Density-matrix bounds for PS₂⁺ as the P–S1 bond stretches, (6e, 6o)

The model geometry is linear, with these bond lengths in Å: each P–S 1.85. From there P–S1 is set to r = 1.6, 1.85, 2.2, 2.7, 3.1, 3.7 and 4.6 Å, the pieces moving rigidly. At each point H is the Coulomb Hamiltonian of 6 electrons in the 6 natural orbitals of a ¹A₁ CASSCF/cc-pVDZ solution, with 20 inner orbitals (12 a₁, 4 b₁, 4 b₂) kept full. This finite model is defined by its integrals in double precision, and its lower bounds say nothing about the continuum.

Orbitals at 1.85 Å (C2v labels; main atomic weights):
1 (a₁): σ on S1; S1 3s 41%, S1 3p 40%
2 (b₁), 3 (b₂): π(P–S2); S2 3p 73%, P 3p 16%
4 (b₁), 5 (b₂): π*(P–S); P 3p 49%, S2 3p 25%, non-valence 10%
6 (a₁): σ*(P–S1); S1 3p 38%, P 3s 19%, non-valence 27%

E(r) is H's lowest singlet eigenvalue, in millihartree (mEh) from −1135.485 hartree. The correlation energy will mean its depth below the restricted Hartree–Fock solution of H that is reached from Φ, the closed-shell determinant of these orbitals with most weight in that state. How do the lower bounds hold up along this path, and do MP2 or coupled cluster fall below them?

Energy bounds are rounded outwards (lower ones down, upper ones up), and MP2, CCSD and CCSD(T) energies towards E. The bounds' gaps, and the percentages that follow, come from the printed numbers.

⟨H⟩ is linear in the one- and two-electron density matrices (the moments), so its minimum under conditions that every state obeys is a lower bound, here certified in interval arithmetic. The minimizing moments are called the optimum. With annihilators a, occupations n = a†a and their total N, ⟨B†B⟩ ≥ 0 for any linear combination B of monomials aa (D), a†a† (Q) or a†a (G). For aaa (T1) or a†aa (T2), the three-electron terms cancel in ⟨B†B + BB†⟩ ≥ 0. The moments are spin-invariant, and obey the sum rules ⟨X(N − 6)⟩ = ⟨XS_z⟩ = 0 for X = 1 or a†a.

Full CI gives the trial state Ψ (¹A₁), which is numerically exact, so the gaps below are the lower bounds' own slack.
r | natural occupations | weight of Φ | correlation energy | E ≤
1.6 Å | 1.99 1.96 1.96 0.04 0.04 0.01 | 0.95 | 46.2 | 17.222
1.85 Å | 1.98 1.95 1.95 0.05 0.05 0.02 | 0.94 | 53.4 | −53.783
2.2 Å | 1.97 1.93 1.93 0.07 0.07 0.03 | 0.92 | 65.0 | −11.758
2.7 Å | 1.98 1.92 1.92 0.08 0.08 0.02 | 0.91 | 73.2 | 28.981
3.1 Å | 1.97 1.92 1.92 0.08 0.08 0.03 | 0.91 | 76.0 | 32.552
3.7 Å | 1.97 1.91 1.91 0.09 0.09 0.03 | 0.90 | 76.8 | 31.463
4.6 Å | 1.97 1.91 1.91 0.09 0.09 0.03 | 0.90 | 76.7 | 29.100

Lower bounds, with each gap as a share of the correlation energy:
r | DQ | DQG | DQG+T1 | DQG+T1+T2
1.6 Å | −85.9 (223%) | 15.397 (4.0%) | 16.364 (1.9%) | 16.960 (0.57%)
1.85 Å | −176.3 (229%) | −56.25 (4.6%) | −54.922 (2.1%) | −54.167 (0.72%)
2.2 Å | −163.9 (234%) | −16.11 (6.7%) | −13.465 (2.6%) | −12.350 (0.91%)
2.7 Å | −155.1 (251%) | 26.24 (3.7%) | 27.140 (2.5%) | 28.158 (1.1%)
3.1 Å | −164.9 (260%) | 29.78 (3.6%) | 30.620 (2.5%) | 31.670 (1.2%)
3.7 Å | −190 (288%) | 28.66 (3.6%) | 29.506 (2.5%) | 30.562 (1.2%)
4.6 Å | −216 (320%) | 26.31 (3.6%) | 27.149 (2.5%) | 28.201 (1.2%)
mean seconds | 0.03 | 0.06 | 0.09 | 0.3

Next is the DQG optimum, uncertified. An eigenvalue is the least value of a condition's mean square over B with coefficients of norm 1 (– if above −10⁻⁵).
r | DQG gap | largest difference from Ψ's occupations | T1 eigenvalue | T2 eigenvalue | gap closed by T1
1.6 Å | 1.825 | 0.0040 | −0.0036 | −0.0047 | 53%
1.85 Å | 2.467 | 0.0055 | −0.0045 | −0.0062 | 54%
2.2 Å | 4.352 | 0.0089 | −0.0058 | −0.0070 | 61%
2.7 Å | 2.741 | 0.0098 | −0.0031 | −0.0046 | 33%
3.1 Å | 2.772 | 0.010 | −0.0029 | −0.0047 | 30%
3.7 Å | 2.803 | 0.010 | −0.0028 | −0.0047 | 30%
4.6 Å | 2.79 | 0.010 | −0.0027 | −0.0047 | 30%

At 1.85 Å, Ψ has the leading weights |222000⟩ 0.939, |211110⟩ 0.021, |202200⟩ 0.015 (digits are occupations of that point's natural orbitals, in order). The DQG optimum violates T1, for example on orbitals 1 [σ on S1], 4 [π*(P–S)] and 6 [σ*(P–S1)]. For B = a₆↑a₄↓a₁↑ (braces are anticommutators), {B†, B} = n₁↑n₄↓n₆↑ + (1−n₁↑)(1−n₄↓)(1−n₆↑) = 1 − n₁↑ − n₄↓ − n₆↑ + n₁↑n₄↓ + n₁↑n₆↑ + n₄↓n₆↑ has the mean 0.0003 in Ψ, but −0.0014 in that optimum. Alone, this inequality gives E ≥ −56.21, closing 1.6% of the gap.

That optimum also violates T2, for example on orbitals 1 [σ on S1], 2 [π(P–S2)] and 6 [σ*(P–S1)]. For B = a†₂↓a₆↑a₁↑, {B†, B} = n₁↑(1−n₂↓)n₆↑ + (1−n₁↑)n₂↓(1−n₆↑) = n₂↓ − n₁↑n₂↓ + n₁↑n₆↑ − n₂↓n₆↑ has the mean 0.0003 in Ψ, but −0.0013 in that optimum. Alone, this inequality gives E ≥ −56.21, closing 1.6% of the gap.

At 2.2 Å, where the DQG gap is largest in mEh, Ψ has the leading weights |222000⟩ 0.921, |211110⟩ 0.023, |202200⟩ 0.019. The DQG optimum violates T1, for example on orbitals 2, 3 [π(P–S2)] and 4, 5 [π*(P–S)]. Take B₁ = a₄↑a₃↓a₃↑ and B₂ = a₅↓a₃↑a₂↑.
rounded mean of | Ψ | DQG
{B₁†, B₁} = n₃↑n₃↓n₄↑ + (1−n₃↑)(1−n₃↓)(1−n₄↑) = 1 − n₃↑ − n₃↓ − n₄↑ + n₃↑n₃↓ + n₃↑n₄↑ + n₃↓n₄↑ | 0.0385 | 0.0430
{B₂†, B₂} = n₂↑n₃↑n₅↓ + (1−n₂↑)(1−n₃↑)(1−n₅↓) | 0.0070 | 0.0049
{B₁†, B₂} = −[n₃↑ + (1−n₃↑)]a†₃↓a†₄↑a₅↓a₂↑ = −a†₃↓a†₄↑a₅↓a₂↑ | −0.0156 | −0.0182
In the last column the cross term's size exceeds the Cauchy–Schwarz limit √(0.0430×0.0049) = 0.0145. For B = B₁ + 2B₂, ⟨B†B + BB†⟩ = 0.0430 + 4×0.0049 − 4×0.0182 = −0.0102, against 0.0041 in Ψ. Alone, this 2×2 block gives E ≥ −15.97, closing 3.2% of the gap.

That optimum also violates T2, for example on orbitals 1 [σ*(P–S1)], 2 [π(P–S2)] and 6 [σ*(P–S1)]. For B = a†₂↓a₆↑a₁↑, {B†, B} = n₁↑(1−n₂↓)n₆↑ + (1−n₁↑)n₂↓(1−n₆↑) = n₂↓ − n₁↑n₂↓ + n₁↑n₆↑ − n₂↓n₆↑ has the mean 0.001 in Ψ, but −0.002 in that optimum. Alone, this inequality gives E ≥ −16.04, closing 1.6% of the gap.

At 4.6 Å, Ψ has the leading weights |222000⟩ 0.905, |211110⟩ 0.028, |202200⟩ 0.025. The DQG optimum violates T2, for example on orbitals 3 [π(P–S2)] and 4, 5 [π*(P–S2)]. Take B₁ = a†₄↓a₅↑a₃↓ and B₂ = a†₄↑a₅↑a₃↑.
rounded mean of | Ψ | DQG
{B₁†, B₁} = n₃↓(1−n₄↓)n₅↑ + (1−n₃↓)n₄↓(1−n₅↑) = n₄↓ − n₃↓n₄↓ + n₃↓n₅↑ − n₄↓n₅↑ | 0.0073 | 0.0054
{B₂†, B₂} = n₃↑(1−n₄↑)n₅↑ + (1−n₃↑)n₄↑(1−n₅↑) | 0.0043 | 0.0038
{B₁†, B₂} = −[n₅↑ + (1−n₅↑)]a†₃↓a†₄↑a₄↓a₃↑ = −a†₃↓a†₄↑a₄↓a₃↑ | −0.0046 | −0.0063
In the last column the cross term's size exceeds the Cauchy–Schwarz limit √(0.0054×0.0038) = 0.0045. For B = B₁ + B₂, ⟨B†B + BB†⟩ = 0.0054 + 0.0038 − 2×0.0063 = −0.0034, against 0.0024 in Ψ. Alone, this 2×2 block, the better of two tried, gives E ≥ 26.39, closing 2.9% of the gap.

MP2, CCSD (iterated from the CISD amplitudes) and CCSD(T) are floating-point values for the same H, on the restricted Hartree–Fock solution that Φ relaxes to.
r | HOMO–LUMO gap (hartree) | MP2 | CCSD | CCSD(T)
1.6 Å | 0.56 | 28.1 | 18.15 | 17.47
1.85 Å | 0.53 | −41.0 | −52.55 | −53.45
2.2 Å | 0.52 | 4.6 | −10.37 | −11.31
2.7 Å | 0.50 | 47.4 | 30.45 | 29.65
3.1 Å | 0.49 | 51.9 | 34.08 | 33.27
3.7 Å | 0.49 | 51.1 | 33.00 | 32.20
4.6 Å | 0.49 | 48.8 | 30.63 | 29.83
All the values shown lie above the upper bounds, and so above E.

One point's lower bound and another's upper bound enclose E(4.6 Å) − E(1.85 Å), which the trial energies put at 82.883.
conditions | at least | at most | width over that
DQG | 26.31 − (−53.783) = 80.093 | 29.100 − (−56.25) = 85.35 | 6.3%
DQG+T1 | 27.149 − (−53.783) = 80.932 | 29.100 − (−54.922) = 84.022 | 3.7%
DQG+T1+T2 | 28.201 − (−53.783) = 81.984 | 29.100 − (−54.167) = 83.267 | 1.5%
DQG proves that 1.85 Å is the lowest of these points in this orbital space, whereas DQ cannot rule out 1.6 Å, 2.2 Å, 2.7 Å, 3.1 Å, 3.7 Å or 4.6 Å.